Ising model on the hcp lattice, with J₁, J₁′, J₂, J₃, J₄ and h

The infinite hcp lattice consists of the integer points (x, y, z) with x − y ≡ 0 mod 3 for even z and x − y ≡ 1 mod 3 for odd z, with metric R² = x² + xy + y² + 2z². Each site has a spin σ = ±1, and H = Σ J σᵢσⱼ − Σ h σᵢ, counting each pair once, with couplings labelled by symmetry class.

class | R² | example | pairs per site
1 | 3 | (0,0,0) to (1,1,0), Δz = 0 | 3
1′ | 3 | (0,0,0) to (1,0,1), Δz = ±1 | 3
2 | 6 | (0,0,0) to (0,2,1) | 3
3 | 8 | (0,0,0) to (0,0,2) | 1
4 | 9 | (0,0,0) to (2,1,1), Δz = ±1 | 6

Bound the ground-state energy per site, E₀, for (J₁, J₁′, J₂, J₃, J₄, h) = (5, 5, 3, 2, 3, 63), (4, −1, 2, −1, 3, 4), (4, 3, 2, 1, 1, 49), (8, 8, −2, 4, 1, 107) and (6, 3, 1, −3, 3, 43).

With spatial averages M = ⟨σ⟩ and C = ⟨σᵢσⱼ⟩, the energy per site is E = 3J₁C₁ + 3J₁′C₁′ + 3J₂C₂ + J₃C₃ + 6J₄C₄ − hM. An inequality that holds in every state of a small cluster can be averaged over all the cluster's symmetry images. That makes it a linear constraint on these moments in any configuration, periodic or not. Below, a, b, c, … are the values on a cluster's sites, in order, and brackets give the classes of their pairs. Each step adds a constraint that the last optimum violates, and minimizes E again. The steps were picked from a wider search, with the final certificate known.

For (5, 5, 3, 2, 3, 63), E = −63M + 15C₁ + 15C₁′ + 9C₂ + 2C₃ + 18C₄. Term by term, E ≥ −122 at the moments (M, C₁, C₁′, C₂, C₃, C₄) = (1, −1, −1, −1, −1, −1).
On the pair a (0,0,0), b (2,1,1) [in class 4], L₁ = ⟨(1−a)(1−b)⟩ = 1 − 2M + C₄ ≥ 0. It was −2 at the last optimum; now linear programming gives E ≥ −86 at (1, −1, −1, −1, −1, 1).
On (0,0,0), (1,0,1) [in class 1′], L₂ = ⟨(1−a)(1−b)⟩ = 1 − 2M + C₁′ ≥ 0. It was −2; now E ≥ −59 at (0, −1, −1, −1, −1, −1).
On the equilateral triangle a (0,0,0), b (1,1,0), c (−1,2,0) [all pairs in class 1], ⟨(a+b+c)²⟩ = 3 + 6C₁ ≥ 1, as the sum is odd, so L₃ = 1 + 3C₁ ≥ 0. It was −2; now E ≥ −49 at (0, −1/3, −1, −1, −1, −1).
On (0,0,0), (1,0,1), (0,0,2) [ab, bc in class 1′; ac in 3], (a+b+c)² ≥ 1 gives L₄ = 1 + 2C₁′ + C₃ ≥ 0. It was −2; now E ≥ −95/2 at (1/2, −1/3, 0, −1, −1, 0).
On (0,0,0), (0,2,1) [in class 2], L₅ = ⟨(1−a)(1−b)⟩ = 1 − 2M + C₂ ≥ 0. It was −1; now E ≥ −45 at (0, −1/3, −1, −1, 1, −1).
On (0,0,0), (1,1,0), (1,0,1) [ab in 1; ac, bc in 1′], (a+b+c)² ≥ 1 gives L₆ = 1 + C₁ + 2C₁′ ≥ 0. It was −4/3; now E ≥ −122/3 at (1/3, −1/3, −1/3, −1/3, −1/3, −1/3).
On the rhombus a (0,0,0), b (1,1,0), c (0,−1,1), d (1,0,1) [ab, cd in 1; ac, ad, bd in 1′; bc in 4], ⟨(a+b+c+d−1)²⟩ = 5 − 8M + 4C₁ + 6C₁′ + 2C₄ ≥ 1, so L₇ = 2 − 4M + 2C₁ + 3C₁′ + C₄ ≥ 0. It was −4/3; now E ≥ −71/2 at (1/6, −1/3, 0, −2/3, −1, −2/3).
On the tetrahedron a (0,0,0), b (1,0,1), c (0,2,1), d (0,0,2) [bc in 1; ab, bd in 1′; ac, cd in 2; ad in 3], ⟨(a+b+c+d−1)²⟩ = 5 − 8M + 2C₁ + 4C₁′ + 4C₂ + 2C₃ ≥ 1, so L₈ = 2 − 4M + C₁ + 2C₁′ + 2C₂ + C₃ ≥ 0. It was −4/3; now E ≥ −101/3 at (2/3, −1/3, 1/3, 1/3, −1/3, 1/3).
On a (2,−1,0), b (0,0,0), c (1,1,0), d (2,1,1), e (0,2,1) [ab, ac, bc, de in 1; cd, ce in 1′; ad, be in 2; ae, bd in 4], ⟨(a+b+c+d+e−2)²⟩ = 9 − 20M + 8C₁ + 4C₁′ + 4C₂ + 4C₄ ≥ 1, so L₉ = 2 − 5M + 2C₁ + C₁′ + C₂ + C₄ ≥ 0. It was −1; now E ≥ −88/3 at (1/3, 1/3, −1/3, −1/3, 1/3, −1/3).
The certificate is E + 88/3 = (23/2)L₁ + (1/6)L₂ + (2/3)L₅ + (13/6)L₇ + 2L₈ + (13/3)L₉, in which no term is negative. From above, a search of periodic cells suggests σ = −1 only where 2x − z ≡ 0, 2 mod 6 (6-site cell). Per cell 6 of 18, 12 of 18, 12 of 18, 2 of 6 and 24 of 36 pairs are antiparallel, which matches the optimum, so E₀ = −88/3.
Relative to the ordering energy (a uniformly random configuration’s energy minus this one’s), 88/3, the gap went 316%, 193%, 101%, 67%, 62%, 53%, 39%, 21%, 15%, 0, and dropping one constraint reopens it to 50% (L₁), 0.57% (L₂), 0.57% (L₅), 5.0% (L₇), 4.8% (L₈) or 15% (L₉). For general couplings the multipliers are (J₃ + 12J₄ − 3J₁)/2 on L₁, (5J₃ + 4h − 3J₁ − 6J₁′ − 24J₂ − 48J₄)/6 on L₂, (6J₁′ + 15J₂ + 12J₄ − 6J₁ − 8J₃ − h)/3 on L₅, (12J₁′ + 12J₂ + 24J₄ − 3J₁ − 7J₃ − 2h)/6 on L₇, J₃ on L₈ and (6J₁ − 6J₁′ − 6J₂ + 2J₃ − 12J₄ + h)/3 on L₉. Varying J₂ alone, the proof holds for 43/15 ≤ J₂ ≤ 73/24.

For (4, −1, 2, −1, 3, 4), E = −4M + 12C₁ − 3C₁′ + 6C₂ − C₃ + 18C₄. With L₁ to L₉, E ≥ −32 at (0, −1/3, 1, −1, 1, −1).
On (0,0,0), (−1,2,0), (2,1,1) [ab in 1; ac, bc in 4], (a+b+c)² ≥ 1 gives L₁₀ = 1 + C₁ + 2C₄ ≥ 0. It was −4/3; now E ≥ −20 at (0, −1/3, 1, −1, 1, −1/3).
On (0,0,0), (2,1,1), (0,2,1) [bc in 1; ac in 2; ab in 4], (a+b+c)² ≥ 1 gives L₁₁ = 1 + C₁ + C₂ + C₄ ≥ 0. It was −2/3; now E ≥ −52/3 at (1/3, −1/3, 1, −1/3, 1, −1/3).
On the sites of L₆, (a+b−c)² ≥ 1 gives L₁₂ = 1 + C₁ − 2C₁′ ≥ 0. It was −4/3; now E ≥ −16 at (0, 1, 1, −1, 1, −1).
On (0,0,0), (1,1,0), (0,2,1) [ab in 1; bc in 1′; ac in 2], (a−b+c)² ≥ 1 gives L₁₃ = 1 − C₁ − C₁′ + C₂ ≥ 0. It was −2; now E ≥ −31/2 at (1/4, 0, 1/2, −1/2, 1, −1/2).
On the rectangle a (2,−1,0), b (0,0,0), c (2,1,1), d (0,2,1) [ab, cd in 1; ac, bd in 2; ad, bc in 4], ⟨(a+b+c+d−1)²⟩ = 5 − 8M + 4C₁ + 4C₂ + 4C₄ ≥ 1, so L₁₄ = 1 − 2M + C₁ + C₂ + C₄ ≥ 0. It was −1/2; now E ≥ −29/2 at (0, 0, 1/2, −1/2, 1, −1/2).
On the sites of L₉, ⟨(a+b−c+d+e)²⟩ = 5 − 4C₁′ + 4C₂ + 4C₄ ≥ 1, so L₁₅ = 1 − C₁′ + C₂ + C₄ ≥ 0. It was −1/2; now E ≥ −14 at (0, −1/3, 1/3, −1/3, 1, −1/3).
The certificate is E + 14 = L₃ + 6L₁₀ + L₁₁ + 2L₁₄ + 3L₁₅ + (1 − C₃). Take σ = −1 only where y ≡ 0, 1 mod 4 (8-site cell). Per cell 16 of 24, 8 of 24, 16 of 24, 0 of 8 and 32 of 48 pairs are antiparallel, which matches the optimum, so E₀ = −14.
Relative to the ordering energy, 14, the gap went 129%, 43%, 24%, 14%, 11%, 3.6%, 0, and dropping one constraint reopens it to 57% (L₁₀), 4.8% (L₁₁), 5.7% (L₁₄) or 3.6% (L₁₅). Dropping just L₃ costs nothing. For general couplings the multipliers are (2J₁ − 2J₁′ − J₂ − 2J₄)/2 on L₃, (6J₄ − 3J₂)/2 on L₁₀, (6J₁′ + 6J₂ − h)/2 on L₁₁, h/2 on L₁₄, −3J₁′ on L₁₅ and −J₃ on (1 − C₃). Varying J₁′ alone, the proof holds for −4/3 ≤ J₁′ ≤ 0. Above 0 the structure is beaten by σ = −1 only where z ≡ 0 mod 2 (2-site cell), with moments (0, 1, −1, −1, 1, −1).

For (4, 3, 2, 1, 1, 49), E = −49M + 12C₁ + 9C₁′ + 6C₂ + C₃ + 6C₄. With L₁ to L₁₅, E ≥ −235/9 at (7/9, 1/9, 5/9, 5/9, −1, 5/9).
On (0,0,0), (1,1,0) [in class 1], L₁₆ = ⟨(1−a)(1−b)⟩ = 1 − 2M + C₁ ≥ 0. It was −4/9; now E ≥ −117/5 at (3/5, 1/5, 1/5, 1/5, −3/5, 1/5).
On (0,0,0), (0,0,2) [in class 3], L₁₇ = ⟨(1−a)(1−b)⟩ = 1 − 2M + C₃ ≥ 0. It was −4/5; now E ≥ −113/5 at (3/5, 1/5, 1/5, 1/5, 1/5, 1/5).
On a (0,0,0), b (1,1,0), c (−1,2,0), d (1,0,1), e (2,1,1), f (0,2,1) [ab, ac, bc, de, df, ef in 1; ad, bd, be, bf, cf in 1′; af, cd in 2; ae, ce in 4], ⟨(a+b+c+d+e+f−3)²⟩ = 15 − 36M + 12C₁ + 10C₁′ + 4C₂ + 4C₄ ≥ 1, so L₁₈ = 7 − 18M + 6C₁ + 5C₁′ + 2C₂ + 2C₄ ≥ 0. It was −4/5; now E ≥ −64/3 at (2/3, 1/3, 1/3, 1/3, 1/3, 1/3).
The certificate is E + 64/3 = (17/6)L₁ + (13/12)L₂ + (17/6)L₅ + (5/2)L₁₆ + L₁₇ + (19/12)L₁₈. Take σ = −1 only where 2x − z ≡ 1 mod 6 (6-site cell). Per cell 6 of 18, 6 of 18, 6 of 18, 2 of 6 and 12 of 36 pairs are antiparallel, which matches the optimum, so E₀ = −64/3.
Relative to the ordering energy, 64/3, the gap went 22%, 9.7%, 5.9%, 0, and dropping one constraint reopens it to 27% (L₁), 4.1% (L₂), 6.6% (L₅), 3.9% (L₁₆), 6.3% (L₁₇) or 5.9% (L₁₈). The simpler choice of σ = +1 everywhere has moments (1, 1, 1, 1, 1, 1), so the certificate's nonzero term is L₁₈ = 4, and it lies (19/12)·4 = 19/3 above the lower bound.

For (8, 8, −2, 4, 1, 107), E = −107M + 24C₁ + 24C₁′ − 6C₂ + 4C₃ + 6C₄. With L₁ to L₁₈, E ≥ −119/2 at (1/2, 0, 0, 1, 0, 0).
On (0,0,0), (0,2,1), (0,0,2) [ab, bc in 2; ac in 3], (a−b+c)² ≥ 1 gives L₁₉ = 1 − 2C₂ + C₃ ≥ 0. It was −1; now E ≥ −281/5 at (3/5, 1/5, 1/5, 3/5, 1/5, 1/5).
On a (0,0,0), b (−2,1,0), c (1,1,0), d (−1,2,0), e (0,−1,1), f (1,0,1), g (−1,1,1), k (0,2,1), l (0,0,2), add these lines, whose means follow the arrows:
  −k − 4l − 5(b + c + d + f + g) − 6(a + e) → −42M
  ab + ac + ad + bd + cd + ef + eg + fg → 8C₁
  2(ae + el) + af + ag + bg + cf + ck + dg + dk + fl + gl → 13C₁′
  be + cg + df − ak − 2kl → 0, in class 2
  2al → 2C₃
  bf + bk + ce + de → 4C₄
  bc − ek → 0, in a further class 4′, with R² = 9
Over 2⁹ states the least sum is −19, so L₂₀ = 19 − 42M + 8C₁ + 13C₁′ + 2C₃ + 4C₄ ≥ 0. It was −4/5; now E ≥ −56 at (2/3, 1/3, 1/3, 2/3, 1/3, 1/3).
The certificate is E + 56 = 5L₁ + (83/4)L₂ + 22L₁₆ + (1/2)L₁₇ + 3L₁₉ + (1/4)L₂₀. Take σ = −1 only at (0,2,−1), (0,0,0), (3,0,2), (1,0,3), with periods (2,2,0), (−2,4,0), (0,0,6) (24-site cell). Per cell 24 of 72, 24 of 72, 12 of 72, 8 of 24 and 48 of 144 pairs are antiparallel, which matches the optimum, so E₀ = −56.
Relative to the ordering energy, 56, the gap went 6.3%, 0.36%, 0, and dropping one constraint reopens it to 8.9% (L₁), 11% (L₂), 15% (L₁₆), 0.45% (L₁₇), 3.6% (L₁₉) or 0.36% (L₂₀). The simpler choice of σ = −1 only at (0,0,0), (0,2,1), with periods (0,0,2), (2,2,0), (−2,4,0) (8-site cell, D0₁₉ order) has moments (1/2, 0, 0, 1, 1, 0), so the certificate's nonzero term is L₁₇ = 1, and it lies (1/2)·1 = 1/2 above the lower bound.

For (6, 3, 1, −3, 3, 43), E = −43M + 18C₁ + 9C₁′ + 3C₂ − 3C₃ + 18C₄. With L₁ to L₂₀, E ≥ −80/3 at (1/3, −1/3, 1/9, 5/9, 1, −1/3).
On the tetrahedron a (0,0,0), b (1,1,0), c (−1,2,0), d (0,−1,1) [ab, ac, bc in 1; ad in 1′; bd, cd in 4], ⟨(a+b+c+d−1)²⟩ = 5 − 8M + 6C₁ + 2C₁′ + 4C₄ ≥ 1, so L₂₁ = 2 − 4M + 3C₁ + C₁′ + 2C₄ ≥ 0. It was −8/9; now E ≥ −404/17 at (5/17, 1/17, −3/17, −1/17, 1, −7/17).
On a (0,0,0), b (1,1,0), c (−1,2,0), d (2,2,0), e (0,3,0), f (1,0,1), g (−1,1,1), k (2,1,1), l (0,2,1), add:
  −2a − 3(c + d + g + k) − 4(b + l) − 6(e + f) → −34M
  2(be + de + fg + fl) + ab + ac + bc + bd + ce + fk + gl + kl → 16C₁
  2(bf + el) + bk + bl + cg + cl + dk → 9C₁′
  al + bg + cf + dl + ek → 5C₂
  4ef + 2(df + eg) + ak + ck → 10C₄
Over 2⁹ states the least sum is −14, so L₂₂ = 14 − 34M + 16C₁ + 9C₁′ + 5C₂ + 10C₄ ≥ 0. It was −18/17; now E ≥ −1512/65 at (3/13, 1/13, −3/13, 1/65, 1, −7/13).
On (1,−2,0), (3,0,0), (0,2,1) [bc in 4; ab in a further class 6, with R² = 12; ac in a further class 7, with R² = 15], (b+c−a)² ≥ 1 gives 1 + C₄ − C₆ − C₇ ≥ 0. On the tetrahedron a (0,0,0), b (−1,2,0), c (0,−1,1), d (2,1,1) [ab in 1; ac in 1′; ad, bc, bd in 4; cd in 6], ⟨(a+b+c+d−1)²⟩ = 5 − 8M + 2C₁ + 2C₁′ + 6C₄ + 2C₆ ≥ 1, so 2 − 4M + C₁ + C₁′ + 3C₄ + C₆ ≥ 0. On the parallelogram a (2,2,0), b (0,3,0), c (1,0,1), d (−1,1,1) [ab, cd in 1; ac, bc, bd in 4; ad in 7], ⟨(a+b+c+d−1)²⟩ = 5 − 8M + 4C₁ + 6C₄ + 2C₇ ≥ 1, so 2 − 4M + 2C₁ + 3C₄ + C₇ ≥ 0. Adding these three cancels C₆ and C₇ and leaves L₂₃ = 5 − 8M + 3C₁ + C₁′ + 7C₄ ≥ 0. It was −8/13; now E ≥ −484/21 at (1/3, 1/21, −1/7, 5/21, 1, −1/3).
On a (2,−1,0), b (0,0,0), c (1,1,0), d (−1,2,0), e (0,3,0), f (1,0,1), g (−1,1,1), k (2,1,1), l (0,2,1), add:
  −3(b + c + d + k) − 4a − 7(e + f + g + l) → −44M
  3(fg + fl + gl) + 2de + ab + bc + bd + cd + ce + fk + kl → 18C₁
  3el + 2af + bf + bg + cf + ck + cl + dg + dl → 12C₁′
  bl + cg + df + ek → 4C₂
  3(ef + eg) + 2(ag + al) + bk + dk → 12C₄
  gk − ad → 0, in class 4′
Over 2⁹ states the least sum is −18, so L₂₄ = 9 − 22M + 9C₁ + 6C₁′ + 2C₂ + 6C₄ ≥ 0. It was −2/7; now E ≥ −1580/69 at (1/3, −1/69, 1/23, 7/69, 1, −1/3).
The certificate is E + 1580/69 = (439/138)L₁ + (239/138)L₂₁ + (9/23)L₂₂ + (85/138)L₂₃ + (12/23)L₂₄ + 3(1 − C₃). Take σ = −1 only at (0,0,0), (0,2,1), with periods (0,0,2), (2,2,0), (−2,4,0) (8-site cell, D0₁₉ order). Per cell 12 of 24, 12 of 24, 0 of 24, 0 of 8 and 24 of 48 pairs are antiparallel, and the moments are (1/2, 0, 0, 1, 1, 0), so −1580/69 ≤ E₀ ≤ −43/2. The gap, (9/23)·2 + (85/138)·1 = 193/138, comes from L₂₂ = 2 and L₂₃ = 1. The search did not close it.
Relative to the ordering energy, 43/2, the gap went 24%, 11%, 8.2%, 7.2%, 6.5%, and dropping one constraint widens it to 8.8% (L₁), 9.0% (L₂₁), 6.8% (L₂₂), 8.2% (L₂₃) or 7.2% (L₂₄). The simpler choice of σ = −1 only where 2x + 3z ≡ 1, 3 mod 6 (6-site cell) has moments (1/3, 1/3, −1/3, −1/3, 1, −1/3), so the certificate's nonzero terms are L₂₁ = 2/3 and L₂₃ = 2/3, and it lies (239/138)·(2/3) + (85/138)·(2/3) = 36/23 above the lower bound.

The searches whose results were kept took 2 s.